Anisotropic two-mode Rabi model with a Stark term: lowest level of a sector

A doublet (σz = ±1, σ₊ = σ₋† = |↑⟩⟨↓|) couples to untruncated oscillators a and b. In units of a's quantum,
H = a†a + b†b + 0.5σz − 0.25σz a†a + 0.25(abσ₊ + a†b†σ₋) + 0.6(a†b†σ₊ + abσ₋).
Enclose the lowest energy E among the states that H connects to |0,0,↑⟩ (no quanta in a, none in b).

Bounds are rounded outwards (lower ones down, upper ones up). Gaps, misses and percentage errors come from the printed numbers.

abσ₋ annihilates |0,0,↑⟩, and a†b†σ₋ and a†b†σ₊ alternately generate |0,0,↑⟩, |1,1,↓⟩, |2,2,↑⟩, |3,3,↓⟩, |4,4,↑⟩, …. In this chain d(n) = ⟨n|H|n⟩ and β(n) = ⟨n−1|H|n⟩², counting sites from 0.
|2j,2j,↑⟩: d(2j) = 2j + 2j + 0.5 − 0.25(2j) = 3.5j + 0.5, β(2j) = 0.36(2j)².
|2j+1,2j+1,↓⟩: d(2j+1) = (2j+1) + (2j+1) − 0.5 + 0.25(2j+1) = 4.5j + 1.75, β(2j+1) = 0.0625(2j+1)².
Thus d = 0.5, 1.75, 4, 6.25, 7.5, 10.75, 11, 15.25, … and β = 0, 0.0625, 1.44, 0.5625, 5.76, 1.5625, 12.96, 3.0625, ….

For any weight q > 0, a link can lower the energy by at most qψ(n)² + (β/q)ψ(n−1)², by a completed square. So H ≥ diag R, with R(n) = d(n) − q(n) − β(n+1)/q(n+1) and q(0) = 0. The weights q(2j) = 2j and q(2j+1) = 0.625(2j+1) give
R(2j) = 3.5j + 0.5 − 2j − 0.1(2j+1) = 1.3j + 0.4,
R(2j+1) = 4.5j + 1.75 − 0.625(2j+1) − 0.36(2j+2) = 2.53j + 0.405.
So R = 0.4, 0.405, 1.7, 2.935, 3, … and E ≥ R(0) = 0.4.

Now keep sites 0 to 3 exact. For the tail, q(2j) = 1.25(2j) and q(2j+1) = 1.25(2j+1) give
R(2j) = 3.5j + 0.5 − 1.25(2j) − 0.05(2j+1) = 0.9j + 0.45,
R(2j+1) = 4.5j + 1.75 − 1.25(2j+1) − 0.288(2j+2) = 1.424j − 0.076.
Beyond site 3, R(n) ≥ R(4) = 2.25 ≥ x = 0.4305, so there the pivots of H − x, eliminated inwards by p(n) = d(n) − x − β(n+1)/p(n+1), are at least q(n). From q(4) = 5, rounding down:
p(3): 5.8195 − 5.76/5 → 4.6675
p(2): 3.5695 − 0.5625/4.6675 → 3.4489
p(1): 1.3195 − 1.44/3.4489 → 0.9019
p(0): 0.0695 − 0.0625/0.9019 → 0.0002
All are positive, so E ≥ 0.4305. The state ψ = (100, −28, 10, −1) has Σψ² = 10885 and Σdψ² = 5000 + 1372 + 400 + 6.25 = 6778.25, and the links subtract 2(2800√0.0625 + 280√1.44 + 10√0.5625) ≥ 2087, so ⟨H⟩ ≤ (6778.25 − 2087)/10885 ≤ 0.431.

The coupling lowers the level by S = d(0) − E ≈ 0.0692. Each row is a separate certificate, whose pivots keep more digits than the worked ones.
last site kept | lower (pivots) | upper (chain cut there) | gap/S | time
1 | 0.417 | 0.452 | 0.51 | 3 ms
2 | 0.4304 | 0.4317 | 0.019 | 3 ms
3 | 0.43069 | 0.43090 | 0.0030 | 4 ms
4 | 0.4307554 | 0.4307613 | 8.5e-5 | 5 ms
5 | 0.43075707 | 0.43075779 | 1.0e-5 | 4 ms
6 | 0.430757295 | 0.430757315 | 2.9e-7 | 4 ms

The bound 0.4 misses by 44% of S, of which 39% is ⟨R⟩ − R(0) and 61% the dropped squares. Uncertified, ⟨a†a⟩ ≈ 0.0883, ⟨b†b⟩ ≈ 0.0883 and ⟨σz⟩ ≈ 0.858.

Second-order perturbation theory about site 0 gives 0.5 − 0.0625/1.25 ≈ 0.4500, which is too high by 28% of S. Fourth order adds (0.0625/1.25²)(0.0625/1.25 − 1.44/3.5) ≈ −0.0145, and the sum, 0.4355, is too high by 6.9% of S. Without the even links (rotating-wave approximation) the lowest level is in the pair |0,0,↑⟩, |1,1,↓⟩, at 1.125 − √(0.625² + 0.0625) ≈ 0.45185, which is too high by 30% of S.

With the couplings scaled by λ, new round weights, and the miss and S taken from each row's upper bound:
λ | bound from the least R | E | its miss/S
0.25 | 0.49375 | [0.49681, 0.49682] | 97%
0.5 | 0.4750 | [0.4865, 0.4866] | 87%
1.5 | 0.079 | [0.248, 0.249] | 68%
2 | −1.054 | [−0.239, −0.238] | 111%